Ground-state bootstrap of a soft mode with two components

On the whole of ℝ², with ħ = 1, H = ½(p_x² + p_y²) + V and
  V = −2(x² + y²) − 0.1(x² + y²)² − 2x²y² + 0.25(x² + y²)³ − (x + y) − x.
Bound the ground energy E₀ on both sides.

Bounds, including derived ones, are rounded outwards (lower ones down, upper ones up). Widths, growth factors and percentages come from the printed numbers, and keep two significant digits.

Expanded, V = 0.25x⁶ + 0.75x⁴y² + 0.75x²y⁴ + 0.25y⁶ − 0.1x⁴ − 2.2x²y² − 0.1y⁴ − 2x² − 2y² − 2x − y. The partial derivatives of V are
  V_x = 1.5x⁵ + 3x³y² + 1.5xy⁴ − 0.4x³ − 4.4xy² − 4x − 2
  V_y = 1.5x⁴y + 3x²y³ + 1.5y⁵ − 4.4x²y − 0.4y³ − 4y − 1
Stationarity, ⟨[H, O]⟩ = 0, gives
  O = xp_x: ⟨p_x²⟩ = 1.5⟨x⁶⟩ + 3⟨x⁴y²⟩ + 1.5⟨x²y⁴⟩ − 0.4⟨x⁴⟩ − 4.4⟨x²y²⟩ − 4⟨x²⟩ − 2⟨x⟩
  O = yp_y: ⟨p_y²⟩ = 1.5⟨x⁴y²⟩ + 3⟨x²y⁴⟩ + 1.5⟨y⁶⟩ − 4.4⟨x²y²⟩ − 0.4⟨y⁴⟩ − 4⟨y²⟩ − ⟨y⟩
  O = p_x: 1.5⟨x⁵⟩ + 3⟨x³y²⟩ + 1.5⟨xy⁴⟩ − 0.4⟨x³⟩ − 4.4⟨xy²⟩ − 4⟨x⟩ − 2 = 0
  O = p_y: 1.5⟨x⁴y⟩ + 3⟨x²y³⟩ + 1.5⟨y⁵⟩ − 4.4⟨x²y⟩ − 0.4⟨y³⟩ − 4⟨y⟩ − 1 = 0
So E₀ = ⟨ε⟩, with ε = x⁶ + 3x⁴y² + 3x²y⁴ + y⁶ − 0.3x⁴ − 6.6x²y² − 0.3y⁴ − 4x² − 4y² − 3x − 1.5y.

Every state has ⟨O†O⟩ ≥ 0, and the ground state also has ⟨O†[H, O]⟩ ≥ 0, as O cannot lower its energy. For O = ∂_x + W, with a polynomial W, these are ⟨P⟩ ≥ 0 and ⟨N⟩ ≥ 0, where
  P = xV_x + W² − W_x, N = ½V_xx − 2WV_x + 0.5|∇W|², and likewise in the other variables.

From below:
  O = ∂_x − 2.2 − 0.71x + 0.39y + 1.4x² − 0.12xy + 0.03y² + 0.33x³ + 0.01x²y + 0.52xy² − 0.13y³: P₁ = 1.6089x⁶ + 0.0066x⁵y + 3.3433x⁴y² − 0.0754x³y³ + 1.7678x²y⁴ − 0.1352xy⁵ + 0.0169y⁶ + 0.924x⁵ − 0.0512x⁴y + 1.4734x³y² − 0.4882x²y³ + 0.0624xy⁴ − 0.0078y⁵ + 1.0914x⁴ − 0.0928x³y − 5.0322x²y² + 0.583xy³ − 0.1005y⁴ − 3.44x³ + 1.2184x²y − 2.4242xy² + 0.5954y³ − 10.6459x² − 0.0458xy − 0.4999y² − 1.676x − 1.596y + 5.55
  O = ∂_y − 0.66 − 0.46x − 0.42y − 0.25x² − 0.11xy + 0.33y² + 0.19x³ + 0.23x²y + 0.52xy² + 0.56y³: P₂ = 0.0361x⁶ + 0.0874x⁵y + 1.7505x⁴y² + 0.452x³y³ + 3.528x²y⁴ + 0.5824xy⁵ + 1.8136y⁶ − 0.095x⁵ − 0.1568x⁴y − 0.1852x³y² − 0.2426x²y³ + 0.22xy⁴ + 0.3696y⁵ − 0.1123x⁴ − 0.3162x³y − 5.2245x²y² − 1.0246xy³ − 0.7615y⁴ − 0.0208x³ + 0.0076x²y − 0.8976xy² − 1.0164y³ + 0.3116x² − 0.5084xy − 5.9392y² + 0.7172x − 1.1056y + 0.8556
  ε − 0.497P₁ − 0.498P₂ + 0.006V_x + 0.001V_y = 0.1823989x⁶ − 0.0468054x⁵y + 0.4666309x⁴y² − 0.1876222x³y³ + 0.3644594x²y⁴ − 0.2228408xy⁵ + 0.0884279y⁶ − 0.402918x⁵ + 0.1050328x⁴y − 0.6220502x³y² + 0.3664502x²y³ − 0.1315728xy⁴ − 0.1786842y⁵ − 0.7865004x⁴ + 0.2035892x³y − 1.4971956x²y² + 0.2204998xy³ + 0.1291755y⁴ + 1.7176384x³ − 0.6137296x²y + 1.6254322xy² + 0.2098534y³ + 1.1358355x² + 0.2759458xy − 0.7938281y² − 2.5481936x − 0.1601992y − 3.1974388
This is −4.31 plus a sum of squares, whose exact Gram matrix has size 10.
Hence E₀ ≥ −4.31.

Give weight 1 to x and y and weight 3 to each momentum. Both conditions, for all O up to a total weight, and stationarity, for products of two such O, form a semidefinite program in the moments. Its least and greatest ⟨H⟩ bound E₀, and its duals are checked exactly. The width between the bounds is relative to the zero-point energy, E₀ − min V ≈ 4.24.

constraints | free moments | lower | upper | width | seconds
⟨V⟩ with position moments only | 27 | −8.3876 | none | — | 0.02
weight 3, without ⟨O†[H, O]⟩ ≥ 0 | 24 | −4.29 | none | — | 0.03
weight 3 (12 operators) | 33 | −4.29 | 0.75 | 1.2 | 0.07
weight 4 (21 operators) | 60 | −4.1543 | −2.92 | 0.29 | 0.3
weight 5 (33 operators) | 94 | −4.1489 | −3.75 | 0.094 | 1
weight 6 (51 operators) | 126 | −4.147482 | −4.1438 | 8.7×10⁻⁴ | 5
weight 7 (75 operators) | 177 | −4.14747060 | −4.1474683 | 5.4×10⁻⁷ | 16
weight 8 (105 operators) | 240 | −4.14747048 | −4.14747045 | 7.1×10⁻⁹ | 64

Trial states give E₀ ≤ −4.03 (Hartree product) and E₀ ≤ −4.14747047 (44 oscillator states a variable). The bootstrap's upper bound passes the first at weight 6.

With constraints left out at weight 5, each bound's distance from the opposite end of the best interval, [−4.14747048, −4.14747047], grows by the factor in brackets:

restriction | lower | upper
no O above weight 3 mixes variables | −4.163 (×11) | −1.20 (×7.4)
⟨O†O⟩ only without momenta | −5.83 (×1200) | 0.05 (×11)
⟨O†[H, O]⟩ ≥ 0 only to weight 4, stationarity kept | −4.1501 (×1.8) | −3.52 (×1.6)
⟨O†O⟩ only to weight 4 | −4.1517 (×3.0) | −3.18 (×2.4)
no O of weight 5 acts on x | −4.1522 (×3.3) | −2.97 (×3.0)

The same constraints bound other means. The further columns are uncertified.

mean of | certified at weight 5 | a loose optimum at weight 3, without ⟨O†[H, O]⟩ ≥ 0 | Hartree product state
x | [1.005, 1.085] | 1.05 | 1.06
y | [0.52, 0.91] | 0.56 | 0.88
x² | [1.258, 1.324] | 1.30 | 1.26
y² | [0.89, 1.03] | 1.04 | 0.97
xy | [0.52, 0.93] | 0.52 | 0.93
x⁴ | [2.18, 2.38] | 2.25 | 2.15
p_x² | [1.943, 2.025] | 1.96 | 2.04

The variance of x is at least 0.08, so the dipole sum rule makes its polarizability at least 4 × 0.08² ≥ 0.025. A Gaussian with variances 0.11 and 0.13, centred at (1.1, 0.93), gives E₀ ≤ −3.838, above the best upper bound by 7.3% of the zero-point energy. The harmonic approximation min V + ½Σω, with min V ≈ −8.388 and ω ≈ 3.53, 6.00, gives −3.623, which is provably too high.